Weighted clusters for the spin-1/2 Heisenberg model on the pendant-spin quartz net, J = (1, 1)

Spins 1/2 sit on the infinite quartz net with one extra site hanging from every site. Its 3D cell has six sites (A1 to A3, B1 to B3), and A2(−1,−1,0) is A2 shifted by (−1,−1,0) cells. Each cell's nine bonds form two symmetry classes:
class 1, J₁ = 1: A1–A2, A1–A2(−1,−1,0), A1–A3(0,0,1), A1–A3(0,−1,1), A2–A3, A2–A3(1,0,0) (making a connected net)
class 2, J₂ = 1: A1–B1, A2–B2, A3–B3 (to the pendant sites, making dimers)
H = Σ J Sᵢ·Sⱼ counts each bond once, with ħ = 1. Bound the ground-state energy per site, e.

Bounds are rounded outwards (lower ones down, upper ones up). Unless stated otherwise, gaps and percentages come from the printed numbers.

Let c₁, c₂ be the means of ⟨S·S⟩ over each class. Then e = c₁ + 0.5 c₂. Adding angular momenta shows 2c₁ + c₂ ≥ −5/4 on a three-arm star (A1, A2, B1, A3(0,0,1)). Multiplying by 0.5 gives e ≥ −0.6250.

Any state bounds e from above. These repeat a unit along the given cell vectors, perhaps with commuting or disjoint gates on top, so that interval arithmetic can evaluate them on the infinite lattice.
optimized unit | repeated by | e ≤
twelve unentangled spins | (1,0,0) (0,1,0) (0,0,2) | −0.375 + 10⁻⁶
twelve spins with 18 commuting gates exp(−iθSᶻSᶻ), one a bond, in local axes | (1,0,0) (0,1,0) (0,0,2) | −0.4837
one 12-site cluster | (1,0,0) (0,1,0) (0,0,2) | −0.4617
one 16-site and one 8-site cluster joined by three 4-site gates | (1,2,0) (1,1,−2) (1,0,0) | −0.4806

For Anderson's cluster bound, spread one cell's total couplings, 6 for c₁ and 3 for c₂, over the matching terms in a cluster, to make an operator W. Averaged over its symmetry copies, ⟨W⟩ = 6e in the ground state, so e ≥ λ/6 for its lowest eigenvalue λ. The weights can be tuned, and other terms added with weights that cancel over equivalent places, since neither changes that average. These are six of 43 clusters tried with tuned weights, each the best trade-off of bound and simplicity in its size range, except V, picked as a weaker contrast:
I, A1 with four of its five neighbours: A1, A2(−1,−1,0), A2, A3(0,−1,1), B1
II, a class-2 bond with its four neighbours and two further sites: A1, B1, A2(−1,−1,0), A2, A3(0,−1,1), A3(0,0,1), B2(−1,−1,0), B3(0,−1,1)
III, a class-2 bond with its four neighbours and five further sites: A1, B1, A2(−1,−1,0), A2, A3(0,−1,1), A3(0,0,1), B2(−1,−1,0), B2, B3(0,−1,1), B3(0,0,1), A2(−1,−1,1)
IV, a class-2 bond with its four neighbours and seven further sites: A1, B1, A2(−1,−1,0), A2, A3(0,−1,1), A3(0,0,1), B2(−1,−1,0), B2, B3(0,−1,1), B3(0,0,1), A2(−1,−1,1), A2(0,0,1), A3(0,−1,0)
V, A1 with four of its five neighbours and eight further sites: A1, A2, A3(0,0,1), A2(−1,−1,0), A3(0,−1,1), A3, A2(0,0,1), A3(0,−1,0), A2(−1,−1,1), B2, B3(0,0,1), B2(−1,−1,0), B3(0,−1,1)
VI, A1 with its five neighbours and eight further sites: A1, B1, A2, A3(0,0,1), A2(−1,−1,0), A3(0,−1,1), A3, A2(0,0,1), A3(0,−1,0), A2(−1,−1,1), B2, B3(0,0,1), B2(−1,−1,0), B3(0,−1,1)

The table has certified lower bounds on e, with the number of free weights in brackets. The gap is from a row's best bound to the best trial state's energy, relative to that energy's magnitude, 0.4837.
cluster | sites | bonds by class | equal weights | tuned weights | added pair terms | added four-site terms | gap | seconds
I | 5 | 3+1 | −0.5716 | −0.5716 (2) | −0.5716 (4) | −0.5716 (7) | 18% | <0.1
II | 8 | 4+3 | −0.5940 | −0.5420 (2) | −0.5401 (5) | −0.5401 (15) | 12% | 0.1
III | 11 | 5+5 | −0.6043 | −0.5379 (8) | −0.5316 (36) | not run | 9.9% | 1
IV | 13 | 7+5 | −0.6018 | −0.5343 (10) | −0.5240 (57) | not run | 8.3% | 20
V | 13 | 8+4 | −0.6002 | −0.5821 (1) | −0.5736 (4) | not run | 19% | 0.7
VI | 14 | 8+5 | −0.5947 | −0.5327 (2) | −0.5229 (7) | not run | 8.1% | 2
On VI, tuned weights close 56% of the gap from −0.5947 and added pair terms 8.8%. The 11 sites of III beat the 13 of V by 0.042.

Number the sites of VI from 1 to 14. Each row's terms share its weight evenly.
for | terms | equal weight | mean in a ground state of that W | tuned weight
c₁ | 1–3, 1–4, 1–5, 1–6 | 3 | −0.241 | 5.5
c₁ | 3–7, 4–8, 5–9, 6–10 | 3 | −0.529 | 0.5
c₂ | 1–2 | 0.6 | −0.482 | 2.1
c₂ | 3–11, 4–12, 5–13, 6–14 | 2.4 | −0.405 | 0.9
Equal weights let c₁ be −0.529 on 3–7 but −0.241 on the equivalent 1–3. Tuning gives these two terms the weights 0.13 and 1.4, and both means become −0.301 in a mixture of the tuned W's lowest states. For total Sᶻ = 0, 1, 2, 3, 4, W's lowest levels are −3.1958, −3.1958, −3.1958, −3.0506, −2.8589, and no other sector goes below the least of them. With these rounded weights, interval Cholesky factorization proves W ≥ −3.1958, so e ≥ −0.5327.

That optimum still tells apart operators that the lattice makes equivalent. Added terms equalize the sets (a), (b) and (c) in turn, each the best of up to four tried, using four of the five further free weights.
set | added terms | mean just before its turn | weight
(a) | S·S on 1–11, 1–12, 1–13, 1–14 | 0.210 | −2.754
(a) | S·S on 2–3, 2–4, 2–5, 2–6 | 0.229 | 2.553
(a) | S·S on 7–11, 8–12, 9–13, 10–14 | 0.233 | 0.201
(b) | S·S on 1–7, 1–8, 1–9, 1–10 | 0.161 | −1.086
(b) | S·S on 3–4, 5–6 | 0.214 | 1.086
(c) | S·S on 3–5, 4–6 | 0.211 | −0.116
(c) | S·S on 7–9, 8–10 | 0.245 | 0.116
The four earlier weights are now 5.895, 0.105, 2.603, 0.397. With this rounding, W ≥ −3.1376, so e ≥ −0.5230, a gain of 0.0097. With unrounded weights, the three steps bring 37%, 58% and 5% of the gain. The table's −0.5229 comes from a separate certificate, with all seven free weights tuned to seven decimals.

The best lower bound is the table's entry for VI with added pair terms, whose certificate isn't printed. So −0.5229 ≤ e ≤ −0.4837, which is 0.1087 to 0.1479 below the unentangled state's −0.375. Quantum Monte Carlo on 1296 sites at temperature 1/40 gives an uncertified −0.4950 ± 0.0001, 71% of the way from the lower bound to the upper.
uncertified mean | optimum of cluster VI | best trial state | difference × coefficient in e
c₁ | −0.2835 | −0.2636 | 0.0199
c₂ | −0.4789 | −0.4402 | 0.0194
The last column adds up to 0.0393, which differs from cluster VI's gap of 0.0392 owing to rounding.

Retuning cluster IV, without added terms, at other values of J₂ gives these bounds, beside its uncertified means:
J₂ | e ≥ | c₁ | c₂
0.25 | −0.3994 | −0.37 | −0.25
0.5 | −0.4354 | −0.35 | −0.33
0.75 | −0.4806 | −0.33 | −0.40
1.25 | −0.5962 | −0.27 | −0.53
1.5 | −0.6656 | −0.23 | −0.58
2 | −0.8213 | −0.16 | −0.66
Used as a trial state at another J₂, the original ground state has energy e + (0.5 c₂)(J₂ − 1), which can't be below that row's bound. Since e ≤ −0.4837, J₂ = 2 gives c₂ ≥ (−0.8213 + 0.4837)/0.5 ≥ −0.676 and J₂ = 0.25 gives c₂ ≤ (−0.3994 + 0.4837)/(−0.375) ≤ −0.224.